Weighted cluster bounds for the site-dependent Hubbard model on the staggered dimer ladder at n = 7/4

Spin-½ electrons move on an infinite one-dimensional lattice with sites A, B, C and D in each cell. Each cell's bonds, with the far end's cell offset in brackets, are of three types:
  α (strong legs): A–B, D–C(1), with t = 1
  β (weak legs): C–D, B–A(1), with t = 0.7
  γ (rungs): A–C, B–D, with t = 0.5
Each site has three bonds.

  H = −Σ_bonds t T_ij + Σ_sites U d_i,

with T_ij = Σ_σ (c†_iσ c_jσ + h.c.), n_i = n_i↑ + n_i↓ and d_i = n_i↑ n_i↓. Here U = 0 on A and D; U = 4 on B and C. There are n = 7/4 electrons per site, or 7 per cell, and e is the ground-state energy per site. How well do clusters of 2 to 7 sites, and stars, bound e from below?

Bounds are rounded outwards (lower ones down, upper ones up), and levels are rounded down unless marked “about”; a tiny safety margin can shift even round values. Unless stated otherwise, gaps and percentages come from the printed numbers.

Single bonds. Sharing each site's terms equally among its bonds writes H − μ Σ n_i, with μ = 5, as a sum of two-site operators h.
  α, 2 per cell (1 = A, 2 = B): h = −T_12 + (4/3) d_2 − (5/3)(n_1 + n_2). With N = 0 to 4 electrons the lowest levels are 0, −8/3, −5.1058, −13/3 − (1/3)√13 ≥ −5.5352 and −16/3.
  β, 2 per cell (1 = C, 2 = D): h = −0.7 T_12 + (4/3) d_1 − (5/3)(n_1 + n_2). The levels are 0, −71/30, −4.5353, −5.3 and −16/3.
  γ, 2 per cell (1 = A, 2 = C): h = −0.5 T_12 + (4/3) d_2 − (5/3)(n_1 + n_2). The levels are 0, −13/6, −4.1653, −31/6 and −16/3.
A cell has ⟨Σ n_i⟩ = 7, so e ≥ [2 × (−5.5352) + 2 × (−5.3334) + 2 × (−5.3334) + 5 × 7]/4 = 0.6490.

Stars. Give each site its own terms, with μ = 4.5, and half of each of its bonds. Its neighbours then enter through a single orbital 2, with hopping ½√(Σt²).
  A and D: Σt² = 1² + 0.7² + 0.5², so h = −√0.435 T_12 − 4.5 n_1, with lowest levels 0, −2.25 − 0.05√2199 ≥ −4.5947, −4.5 − 0.1√2199 ≥ −9.1894, −6.75 − 0.05√2199 ≥ −9.0947 and −9 for N = 0 to 4.
  B and C: Σt² = 1² + 0.7² + 0.5², so h = −√0.435 T_12 + 4 d_1 − 4.5 n_1, with lowest levels 0, −2.25 − 0.05√2199 ≥ −4.5947, −5.7743, −4.75 − 0.05√199 ≥ −5.4554 and −5 for N = 0 to 4.
So e ≥ [2 × (−9.1894) + 2 × (−5.7743) + 4.5 × 7]/4 ≥ 0.3931.

Upper bounds come from trial states. Uncorrelated sites, filled at random so as to minimize just the on-site terms, have energy 1. A Hartree–Fock state in a doubled cell (local spins up to 0.20, hardly any net spin) gives e ≤ 0.8410. Matrix-product states of bond dimension 16, 40 and 100 give e ≤ 0.8142, 0.8124 and 0.8120. A gap is the distance from a lower bound to 0.8120, relative to the energy 1 − 0.8120 = 0.1880 gained over the uncorrelated sites.

Anderson's clusters. Averaging a ground state over the lattice's symmetries keeps its energy and gives equivalent terms equal means. The equivalent sites are A ~ D and B ~ C. So if a cluster operator h has the same total coefficient, for each type of term, as one cell of H − μ Σ n_i, then 4e − 7μ = ⟨h⟩, which is at least the lowest level λ of h over all sectors of particle number and Sᶻ. Each bound has its own best μ, and a cluster's means refer to a mixture of the lowest states of h with the right density. Several clusters (I, II, …) may share h, and then their λ add. In equal sharing, each of them counts once for every symmetric copy that it has per cell. The table gives the lower bound on e when each total is shared equally, and when the shares are optimized. Sites are named by position, so B1 is site B of cell 1.
row | sites | shape | bonds | largest sector | equal weights | optimized | gap | seconds
(a) | A0 B0 A1; A0 B0 C0 | path; path | 1α 1β; 1α 1γ | 9 | 0.7128 | 0.7566 | 29% | 0.1
(b) | A0 B0 C0 D0 | 4-ring | 1α 1β 2γ | 36 | 0.7411 | 0.7566 | 29% | <0.1
(c) | A0 B0 D0 A1 | star | 1α 1β 1γ | 36 | 0.7408 | 0.7566 | 29% | <0.1
(d) | A0 B0 C0 D0 C1 | 4-ring, one dangling site | 2α 1β 2γ | 100 | 0.7541 | 0.7816 | 16% | 0.2
(e) | A0 B0 C0 D0 A1 C1 | two 4-rings | 2α 2β 3γ | 400 | 0.7608 | 0.7828 | 16% | 0.4
(f) | A0 B0 C0 D0 A1 B1 C1 | two 4-rings, one dangling site | 3α 2β 3γ | 1225 | 0.7665 | 0.7843 | 15% | 2
Optimized, (d) with 5 sites beats every equal-weight row.

Number the sites as listed, from 1. Row (a) has bonds α 12, β 23 in I and α 12, γ 13 in II. Its optimized weights, at μ = 4.97, round to
  h on I = −1.43 T_12 − 1.4 T_23 + 2.36 d_2 − 3.23 n_1 − 3.16 n_3 − 3.62 n_2.
  h on II = −0.57 T_12 − T_13 + 2.87 d_2 + 2.77 d_3 − 3.55 n_1 − 3.11 n_2 − 3.21 n_3.
With 0, 1, 2, … electrons the lowest levels are about 0.00, −5.42, −10.32, −13.52, −16.71, −17.655, −17.660 on I; 0.00, −4.53, −8.90, −11.82, −13.86, −14.107, −14.100 on II. The proved minima give e ≥ [−17.6601 − 14.1067 + 4.97 × 7]/4 = 0.7558. A separate certificate, not shown, has less rounded coefficients, and its own minima over all particle numbers give 0.7566.

Row (d) has bonds α 12 45, β 34, γ 13 24. Its optimized weights, at μ = 4.63, round to
  h = −0.28 T_12 − 1.72 T_45 − 1.4 T_34 − 0.13 T_13 − 0.87 T_24 + 2.49 d_2 + 2.8 d_3 + 2.71 d_5 − 0.8 n_1 − 8.46 n_4 − 2.78 n_2 − 3.24 n_3 − 3.24 n_5.
The levels are about 0.00, −9.38, −18.74, −21.87, −24.71, −27.06, −28.07, −28.77, −29.283, −29.284, −29.04. The proved minimum gives e ≥ [−29.2840 + 4.63 × 7]/4 = 0.7815. A separate certificate with less rounded coefficients gives 0.7816.

Row (e) has bonds α 12 46, β 25 34, γ 13 24 56. Its optimized weights, at μ = 4.65, round to
  h = −0.28 T_12 − 1.72 T_46 − 0.15 T_25 − 1.25 T_34 − 0.11 T_13 − 0.81 T_24 − 0.08 T_56 + 2.65 d_2 + 2.52 d_3 + 2.83 d_6 − 0.77 n_1 − 8.07 n_4 − 0.46 n_5 − 2.98 n_2 − 2.91 n_3 − 3.41 n_6.
The levels are about 0.00, −8.97, −17.92, −21.01, −23.94, −26.29, −27.30, −27.97, −28.53, −28.99, −29.419, −29.419, −29.20. The proved minimum gives e ≥ [−29.4189 + 4.65 × 7]/4 ≥ 0.7827. A separate certificate with less rounded coefficients gives 0.7828.

Row (f) has bonds α 12 47 56, β 25 34, γ 13 24 57. In its certificate, at μ = 4.73, h is the sum over rows of the coefficient times the average of the operators.
operators | equal share | mean at equal shares (uncertified) | optimized coefficient, rounded
T_ij on α bonds, total −2:
  T_12 | 1/3 | 0.32 | −0.14
  T_47 | 1/3 | 0.42 | −0.89
  T_56 | 1/3 | 0.30 | −0.97
T_ij on β bonds, total −1.4:
  T_25 | 1/2 | 0.47 | −0.8
  T_34 | 1/2 | 0.41 | −0.6
T_ij on γ bonds, total −1:
  T_13 | 1/3 | 0.24 | 0.01
  T_24 | 1/3 | 0.45 | −0.49
  T_57 | 1/3 | 0.38 | −0.52
d_i on B and C, total 8:
  d_2 | 1/4 | 0.42 | 2.88
  d_3 | 1/4 | 0.60 | 0.98
  d_6 | 1/4 | 0.77 | 1.48
  d_7 | 1/4 | 0.58 | 2.66
n_i on A and D, total −9.46:
  n_1 | 1/3 | 1.95 | −0.29
  n_4 | 1/3 | 1.89 | −4.24
  n_5 | 1/3 | 1.90 | −4.93
n_i on B and C, total −9.46:
  n_2 | 1/4 | 1.41 | −3.34
  n_3 | 1/4 | 1.60 | −1.19
  n_6 | 1/4 | 1.77 | −1.82
  n_7 | 1/4 | 1.57 | −3.11
The levels are about 0.00, −5.68, −11.32, −16.04, −20.73, −23.75, −26.08, −27.58, −28.68, −29.22, −29.50, −29.78, −29.973, −29.975, −29.84. The proved minimum gives e ≥ [−29.9746 + 4.73 × 7]/4 ≥ 0.7838. A separate certificate with less rounded coefficients gives 0.7843. Equal weights let ⟨n_6⟩ exceed ⟨n_2⟩ by 0.36, and the optimum brings both to about 1.58.

Reweighting (f) gains 0.0178, or 39% of its gap at equal weights. By the unrounded bounds of separate runs, reweighting only n_i gives 90% of that gain, only T_ij gives 46% and only d_i gives 36%. Reweighting all but n_i gives 82%, all but T_ij gives 94% and all but d_i gives 96%.

The gap 0.0277 of (f) splits among the terms of H by the difference of their uncertified means:
term | coefficient per site | mean in the bound | in the best trial state | part of the gap
T_ij on α bonds | −0.5 | 0.3564 | 0.3158 | 0.0203
T_ij on β bonds | −0.35 | 0.3517 | 0.2905 | 0.0214
T_ij on γ bonds | −0.25 | 0.3372 | 0.3182 | 0.0048
d_i on B and C | 2 | 0.5850 | 0.5756 | −0.0188

Result: 0.7843 ≤ e ≤ 0.8120, a gap of 15%. The lower bound comes from the separate certificate for row (f). The best mean-field energy found, 0.8410, is too high by 0.0290 to 0.0567.